Relaxation rate of a birth–death process with stimulated and spontaneous emission

A count n = 0, 1, 2, … rises by one at rate b(n) = 0.5(n + 1) (stimulated and spontaneous emission) and falls by one at rate d(n) = 0.05n(n − 1)(n − 2) + 40n/(n² + 1) (three-body loss + substrate-inhibited removal). Bound the generator's gap Δ, with no cut-off on n.

Bounds are rounded outwards (lower ones down, upper ones up), and the constant B in Hardy's inequality is rounded up. Percentages come from the printed bounds.

For any observable f, the differences f(n+1) − f(n) decay under a tridiagonal matrix whose row n is −d(n), a(n) = b(n) + d(n+1), −b(n+1). Constants drop out, so its lowest level is Δ. A positive trial vector with successive ratios v(n) gives Chen's Barta-type bound Δ ≥ inf κ(n), κ = a(n) − d(n)/v(n−1) − b(n+1)v(n).
With v = 1, κ = (3n⁶ + 3n⁵ − 7n⁴ − 23n³ − 830n² − 826n + 780)/[20(n² + 1)(n² + 2n + 2)], and runs 19.5, −4.5, −4.2, −186/85, −0.419, 1.29, …. Its least value is at n = 1, and gives no bound.
With v = 9/4, κ = (10n⁷ + 44n⁶ − 181n⁵ − 1056n⁴ + 6031n³ − 760n² − 178n + 13140)/[360(n² + 1)(n² + 2n + 2)], and runs 18.25, 341/72, 197/90, 1.52, 1.73, 2.86, …. Its least value is at n = 3, so Δ ≥ 1.52.

From π(n+1)/π(n) = b(n)/d(n+1), the equilibrium π runs 0.974, 0.024, …, with median 0. Hardy's inequality gives Δ ≥ 1/(4B), where B is the largest product of a tail's probability and the resistance Σ1/(πb) between it and the median. From the unrounded π, the largest is 0.00001066 × 14612 for n ≥ 5. So Δ ≥ 1/(4 × 0.156) ≥ 1.60.

To force κ ≥ x, take p(n) = b(n+1)v(n) from the pivots p(n) = a(n) − x − b(n)d(n)/p(n−1). Long values of b, d and a are shown to five digits, but used unrounded:
n | b | d | a | p at x = 4, rounded down | at 4.1, up
0 | 0.5 | 0 | 20.5 | 16.5 | 16.4
1 | 1 | 20 | 17 | 11.7 | 11.7
2 | 1.5 | 16 | 13.8 | 7.74 | 7.65
3 | 2 | 12.3 | 1072/85 | 5.43 | 5.3
4 | 2.5 | 902/85 | 343/26 | 4.3 | 4.09
5 | 3 | 139/13 | 573/37 | 4.02 | 3.55
6 | 3.5 | 462/37 | 19.6 | 4.72 | 3.19
7 | 4 | 16.1 | 1672/65 | – | 1.44
8 | 4.5 | 1412/65 | 34.090 | – | −37.8
As p(6) ≥ b(7), continue with v = 1. Then κ(7 + j) − 4 ≥ (3j⁶ + 129j⁵ + 2223j⁴ + 19431j³ + 87844j² + 176310j + 73000)/[20(j² + 16j + 65)(j² + 14j + 50)] ≥ 0, so Δ ≥ 4. The pivot −37.8 shows that a finite block has a level at or below 4.1, so Δ ≤ 4.1.

The same two tests, with x optimized:
pivots kept | tail v | Δ ≥ | Δ ≤ | width over the best upper bound | seconds
2 | 20/9 | 1.52 | 14.0 | 306% | 0.2
3 | 20/9 | 1.52 | 9.55 | 197% | 0.2
5 | 7/4 | 3.25 | 5.29 | 50% | 0.2
7 | 1 | 4.053 | 4.22 | 4.1% | 0.2
9 | 1 | 4.0736 | 4.0804 | 0.17% | 0.2
10 | 1 | 4.07494 | 4.07580 | 0.021% | 0.2
12 | 1 | 4.07513 | 4.07515 | <0.001% | 0.2

So 4.07513 ≤ Δ ≤ 4.07515, a width of under 0.001% of the upper bound. Hardy reaches 39% of that bound, and v = 9/4 reaches 37%. The test function n has ⟨b⟩/Var n ≈ 0.514/0.0322, about 3.92 times that bound (uncertified).